A Delsarte–Yudin test of a regular simplex with 11 vertices with all antipodes as a ground state of exp(−4r²) on S⁹

N = 22 classical particles lie on the unit sphere in ℝ¹⁰, and r is the chord between two. The energy E sums exp(−4r²) over all 231 pairs, and E₀ is its minimum. The candidate is the vectors in ℝ¹¹ with 1 entry 10 and 10 entries −1, normalized, in the hyperplane of zero sum, together with their negatives.

Bounds are rounded outwards (lower ones down, upper ones up). Unlike other decimals, differences from a bound (also as percentages) use its printed value, and shares of the slack are rounded so that they add up.

Each has squared length 110. Moving j of the positive entries, in C(1, j) C(10, j) ways, lowers the dot product by 121j, so the inner product of the unit vectors is 1 − (11/10)j. The negatives repeat each count with the opposite sign.

With t = x·y = 1 − r²/2, a pair has f(t) = exp(8t − 8). The zonal polynomials of S⁹ are P₁ = t, P₂ = (10t² − 1)/9, P₃ = (4t³ − t)/3, P₄ = (56t⁴ − 24t² + 1)/33, … Decimals are calculated from unrounded values, and then rounded.
t | partners n | f | P₂ | P₃ | P₄
−1 | 1 | 1.1254×10⁻⁷ | 1 | −1 | 1
−1/10 | 10 | 0.00015073 | −1/10 | 4/125 | 29/1250
1/10 | 10 | 0.00074659 | −1/10 | −4/125 | 29/1250
So E/N = ½ Σ n f = 0.0044867. The candidate's structure factors S_k = 1 + Σ n P_k are S₁ = 0, S₂ = 0, S₃ = 0, S₄ = 308/125, so it's a 3-design. Any configuration's S_k are sums of squares, and for h = Σ c_k P_k,
2E/N = 22c₀ − h(1) + Σ n (f − h) + Σ_(k≥1) c_k S_k.
A bound needs h ≤ f and c₁, c₂, … ≥ 0.

Interpolating f at its own −1, −1/10, −1/10, 1/10, 1/10 gives Newton coefficients 1.1254×10⁻⁷, 0.00016736, 0.0011539, 0.0070119, 0.021353, and h = 0.0020145 + 0.010299 P₁ + 0.018577 P₂ + 0.022875 P₃ + 0.012583 P₄. It proves E₀/N ≥ −0.01102, and misses the candidate by (c₄S₄)/2 ≈ 0.0155.

In an ideal 3-design, the 21 partners would have Σt = −1, Σt² = 6/5, Σt³ = −1. Gauss quadrature puts them at the roots of 55t² + 45t − 1, that is at −0.8398, 0.0216, with weights 1.69, 19.31. Let h touch f nearby. The divided differences of f at −4/5, −4/5, 0, 0 are
order 0: 5.5739×10⁻⁷, 5.5739×10⁻⁷, 0.00033546, 0.00033546
order 1: 4.4591×10⁻⁶, 0.00041863, 0.0026837
order 2: 0.00051772, 0.0028313
order 3: 0.002892
Newton's products expand as
t + 4/5 = 4/5 + P₁
(t + 4/5)² = 37/50 + (8/5) P₁ + (9/10) P₂
(t + 4/5)²t = 4/25 + (89/100) P₁ + (36/25) P₂ + (3/4) P₃
So h = 0.00084996 + 0.0034067 P₁ + 0.0046305 P₂ + 0.002169 P₃. The slack f − h = (t + 4/5)²t² f⁽⁴⁾(ξ)/24 is nonnegative, like every derivative of f. Hence E₀/N ≥ (22c₀ − h(1))/2 ≈ (22 × 0.00084996 − 0.011056)/2, and
0.003821 ≤ E₀/N ≤ 0.004487.

These bounds differ by 0.000666, which is 15% of the upper bound. Of the slack, 7.2% comes from t = −1, 26.4% from t = −1/10 and 66.4% from t = 1/10. The candidate is not a ground state: numerical descent reaches a verified E/N ≤ 0.0044813, which is below the candidate's E/N by 5.4×10⁻⁶, or 0.81% of the gap. So 0.003821 ≤ E₀/N ≤ 0.0044813.

Lower degrees give 0.0024 (degree 1, contacts at −0.048) and 0.00359 (degree 2, contacts at −1, 0.01).